Four-photon Rabi model with a Kerr term: bounds on ⟨a†a⟩

A doublet (σz = ±1, σ₊ = σ₋† = |↑⟩⟨↓|) couples to an untruncated oscillator a. In units of a's quantum,
H = a†a + 0.1σz + 0.5a†²a² + 0.08(a⁴ + a†⁴)(σ₊ + σ₋).
Enclose ⟨a†a⟩ in the lowest of the states that H connects to |0,↑⟩ (no quanta).

Bounds are rounded outwards (lower ones down, upper ones up), and pivots are rounded down. Widths come from the printed numbers.

a⁴σ₋ annihilates |0,↑⟩, and a†⁴σ₋ and a†⁴σ₊ alternately generate |0,↑⟩, |4,↓⟩, |8,↑⟩, |12,↓⟩, |16,↑⟩, …. In this chain d(n) = ⟨n|H|n⟩ and β(n) = ⟨n−1|H|n⟩², counting sites from 0.
|8j,↑⟩: d(2j) = 8j + 0.1 + 0.5(8j)(8j−1) = 32j² + 4j + 0.1, β(2j) = 0.0064(8j)(8j−1)(8j−2)(8j−3).
|8j+4,↓⟩: d(2j+1) = (8j+4) − 0.1 + 0.5(8j+4)(8j+3) = 32j² + 36j + 9.9, β(2j+1) = 0.0064(8j+4)(8j+3)(8j+2)(8j+1).
Thus d = 0.1, 9.9, 36.1, 77.9, 136.1, 209.9, 300.1, 405.9, … and β = 0, 0.1536, 10.752, 76.032, 279.552, 744.192, 1632.1536, 3144.96, ….

The lowest state is a trial state for H + εa†a, whose lowest level therefore obeys E(ε) ≤ E(0) + ε⟨a†a⟩. So E(0) is needed from above, and E(±ε) from below. The state ψ = (200, −8, 1) has Σψ² = 40065 and Σdψ² = 4000 + 633.6 + 36.1 = 4669.7, and the links subtract 2(1600√0.1536 + 8√10.752) ≥ 1306.6, so ⟨H⟩ ≤ (4669.7 − 1306.6)/40065 ≤ 0.084. Its own value of a†a, (256 + 8)/40065 ≈ 0.00659, is no bound.

For ε = 0.05, d(2j) = 32j² + 4.4j + 0.1 and d(2j+1) = 32j² + 36.4j + 10.1. For any weight q > 0, a link can lower the energy by at most qψ(n)² + (β/q)ψ(n−1)², by a completed square. So H ≥ diag R, with R(n) = d(n) − q(n) − β(n+1)/q(n+1) and q(0) = 0. The weights q(2j) = 0.4(8j)(8j−1) and q(2j+1) = 0.4(8j+4)(8j+3) give
R(2j) = 32j² + 4.4j + 0.1 − 0.4(8j)(8j−1) − 0.016(8j+2)(8j+1) = 5.376j² + 7.216j + 0.068,
R(2j+1) = 32j² + 36.4j + 10.1 − 0.4(8j+4)(8j+3) − 0.016(8j+6)(8j+5) = 5.376j² + 12.592j + 4.82.
Beyond site 3, R(n) ≥ R(4) = 36.004 ≥ x = 0.084, so there the pivots of H − x, eliminated inwards by p(n) = d(n) − x − β(n+1)/p(n+1), are at least q(n). From q(4) = 96, rounding down:
p(3): 78.416 − 279.552/96 → 75.504
p(2): 36.416 − 76.032/75.504 → 35.409
p(1): 10.016 − 10.752/35.409 → 9.7123
p(0): 0.016 − 0.1536/9.7123 → 0.0001
All are positive, so E(0.05) ≥ 0.084.

For ε = −0.05, d(2j) = 32j² + 3.6j + 0.1 and d(2j+1) = 32j² + 35.6j + 9.7. The same q gives R(2j) = 5.376j² + 6.416j + 0.068 and R(2j+1) = 5.376j² + 11.792j + 4.42. Beyond site 3, R(n) ≥ R(4) = 34.404 ≥ x = 0.0833, and from q(4) = 96:
p(3): 77.2167 − 279.552/96 → 74.3047
p(2): 35.6167 − 76.032/74.3047 → 34.5934
p(1): 9.6167 − 10.752/34.5934 → 9.3058
p(0): 0.0167 − 0.1536/9.3058 → 0.0001
So E(−0.05) ≥ 0.0833.

Hence ⟨a†a⟩ ≥ (0.084 − 0.084)/0.05 = 0 (which is trivial) and ⟨a†a⟩ ≤ (0.084 − 0.0833)/0.05 = 0.014. With more digits in the energies, and ⟨a†a⟩ ≈ 0.00690 as the scale:
last site kept | ε | lower | upper | width/⟨a†a⟩
1 | ±0.1 | −0.002 | 0.016 | 2.6
1 | ±0.01 | −0.08 | 0.09 | 25
1 | ±0.001 | −0.80 | 0.82 | 235
3 | ±0.1 | 0.00661 | 0.00723 | 0.090
3 | ±0.01 | 0.00681 | 0.00700 | 0.028
3 | ±0.001 | 0.0063 | 0.0075 | 0.17
5 | ±0.1 | 0.00661 | 0.00722 | 0.088
5 | ±0.01 | 0.006874 | 0.006935 | 0.0088
5 | ±0.001 | 0.0069011 | 0.0069081 | 0.0010

The curvature −E″(0) ≈ 0.0059 adds about 0.0059|ε| to the width at small ε, while errors in the energies are divided by |ε|. From the row with last site 5 and ε = ±0.001, 0.0069011 ≤ ⟨a†a⟩ ≤ 0.0069081.